Bounds on the spin states of a linear bridge between formally t₂g¹ and t₂g² ions

The cluster has eight orbitals and seven electrons, with model parameters in eV:
- ion A: orbitals xz, yz and xy at ε = −0.2, with xy raised by 0.5; U = 4, J = 0.6
- ligand L: orbitals x and y at ε = −6; U = 3, J = 0.6
- ion B: orbitals xz, yz and xy at ε = −1.4, with xy raised by 0.5; U = 4, J = 0.6
Each atom has Σ εᵢnᵢ + U Σ nᵢ↑nᵢ↓, plus Kanamori's (U − 5J/2)nᵢnⱼ − 2J Sᵢ·Sⱼ + J(c†ᵢ↑c†ᵢ↓cⱼ↓cⱼ↑ + h.c.) for each pair of its orbitals. The hopping −t Σσ (c†ᵢσ cⱼσ + h.c.) has t = 0.6 for A(xz)–L(x), A(yz)–L(y), B(xz)–L(x) and B(yz)–L(y).

E(S) is this finite model's lowest energy with total spin S, measured from −12.8 eV, the rounded minimum without hopping. Which spin is lowest, and how much of the Hilbert space does a proof need?

Bounds are rounded outwards (lower ones down, upper ones up, after a tiny safety margin that can shift even round values). Unless stated otherwise, differences and percentages come from the printed numbers.

Write n(s) for an atom with n electrons and spin s. The atomic multiplets used below are
- A: 1(1/2) at −0.2; 2(1) at 1.8; 2(0) at 3, 3.528 and 5.272
- L: 2(1) at −10.8; 3(1/2) at −12; 4(0) at −12
- B: 1(1/2) at −1.4; 2(1) at −0.6; 2(0) at 0.6 and 1.128; 3(1/2) at 4.519 and 6.081

Sort the states of spin S into classes by the multiplet on each atom. If a state's parts have lengths xₖ, then ⟨H⟩ ≥ Σ fₖxₖ² − 2Σ τₖₗxₖxₗ, where fₖ is class k's atomic energy and τₖₗ, for l < k, is the norm of the hopping between two classes. So this comparison matrix's lowest eigenvalue bounds E(S) from below. H also conserves the parity of the electron count in each of {A(xz), L(x), B(xz)}, {A(yz), L(y), B(yz)}, A(xy) and B(xy), so each parity sector can have its own matrix, and E(S) is at least the least of their bounds. Numerically a lowest state lies in (even, odd, even, even) for S = 1/2 and 3/2. There the matrix has 184 classes for S = 1/2 and 79 classes for S = 3/2, of which the table lists the main ones.

class | A L B | f | τ to earlier rows, S = 1/2 | τ to earlier rows, S = 3/2 | x² at the bound, S = 3/2 | true weight
1 | 1(1/2) 4(0) 2(1) | 0 | – | – | 0.775 | 0.832
2 | 1(1/2) 4(0) 2(0) | 1.2 | – | no such state | – | –
3 | 2(1) 4(0) 1(1/2) | 1.2 | – | – | 0.033 | 0.014
4 | 1(1/2) 4(0) 2(0) | 1.728 | – | no such state | – | –
5 | 2(1) 3(1/2) 2(1) | 2 | 0.735 to 1, 0.735 to 3 | 0.735 to 1, 0.735 to 3 | 0.125 | 0.099
6 | 2(0) 4(0) 1(1/2) | 2.4 | – | no such state | – | –
7 | 2(0) 3(1/2) 2(1) | 3.2 | 0.600 to 1, 0.735 to 6 | 0.600 to 1 | 0.025 | 0.024
8 | 2(1) 3(1/2) 2(0) | 3.2 | 0.735 to 2, 0.600 to 3 | 0.600 to 3 | 0.002 | 0.0006
9 | 2(0) 3(1/2) 2(1) | 3.728 | 0.333 to 1 | 0.333 to 1 | 0.007 | 0.006
10 | 2(1) 3(1/2) 2(0) | 3.728 | 0.333 to 3, 0.735 to 4 | 0.333 to 3 | 0.0007 | 0.0001
11 | 1(1/2) 3(1/2) 3(1/2) | 5.119 | 0.768 to 1, 0.768 to 2, 0.918 to 4 | 0.768 to 1 | 0.018 | 0.017
12 | 2(0) 3(1/2) 2(1) | 5.472 | 0.263 to 1 | 0.263 to 1 | 0.002 | 0.002
13 | 1(1/2) 3(1/2) 3(1/2) | 6.681 | 0.360 to 1, 0.360 to 2, 0.392 to 4 | 0.360 to 1 | 0.002 | 0.002
14 | 2(1) 2(1) 3(1/2) | 8.319 | 0.543 to 5, 0.665 to 8, 0.562 to 10, 1.04 to 11 | 0.543 to 5, 0.665 to 8, 0.562 to 10, 0.849 to 11 | 0.002 | 0.0005
the rest | … | … | … | … | 0.008 | 0.003

With their entries unrounded, the whole matrices' lowest eigenvalues are at least −0.6759 and −0.5868. Next, keep all states below a cut in f. Alone they give an upper bound. Keeping their coupling to the rest, whose own block is replaced by floors from its comparison matrix, gives a lower bound. For S = 3/2 the cuts keep 7, 38, 177, 367 and 733 of 1344 states. The last row is a verified diagonalization, and the others took 71 s in all.

method | E(1/2) | E(3/2)
classes by charge alone | ≥ −1.2086 | ≥ −1.1440
classes by multiplet | ≥ −0.6759 | ≥ −0.5868
classes by multiplet and parity | ≥ −0.6759 | ≥ −0.5868
cut at 1 eV | [−0.676, 0.001] | [−0.587, 0.001]
cut at 3 eV | [−0.676, −0.245] | [−0.587, −0.259]
cut at 6 eV | [−0.5592, −0.4718] | [−0.5478, −0.4755]
cut at 10 eV | [−0.5236, −0.5014] | [−0.5262, −0.5079]
cut at 16 eV | [−0.5206, −0.5198] | [−0.5238, −0.5233]
all states | [−0.52038, −0.52037] | [−0.52371, −0.52370]

For S = 3/2 the multiplet bound in the sector shown misses the last row's upper end by 0.0631 eV, or 12% of |E(3/2)|, which measures the gain from hopping. Making the true state's couplings between classes all negative accounts for 7% of the unrounded slack; that part is interference around loops of classes. The ground state is a quartet, as the same diagonalization puts the spins not shown at or above 1.900 eV, and the doublet is 3.32 to 3.34 meV higher. Given its upper bound, the rows down to the cut at 10 eV already exclude the other spin shown. Comparing the bounds by multiplet and parity with each other would wrongly favour S = 1/2.

With every hopping scaled, the bound by multiplet and parity and a Lanczos vector give these brackets.

factor | E(1/2) | E(3/2) | width/|E(3/2)|
0.25 | [−0.03538, −0.03477] | [−0.03512, −0.03480] | 0.92%
0.5 | [−0.1466, −0.1369] | [−0.1421, −0.1373] | 3.5%
1.5 | [−1.789, −1.103] | [−1.458, −1.105] | 32%
2 | [−3.434, −1.859] | [−3.146, −1.968] | 60%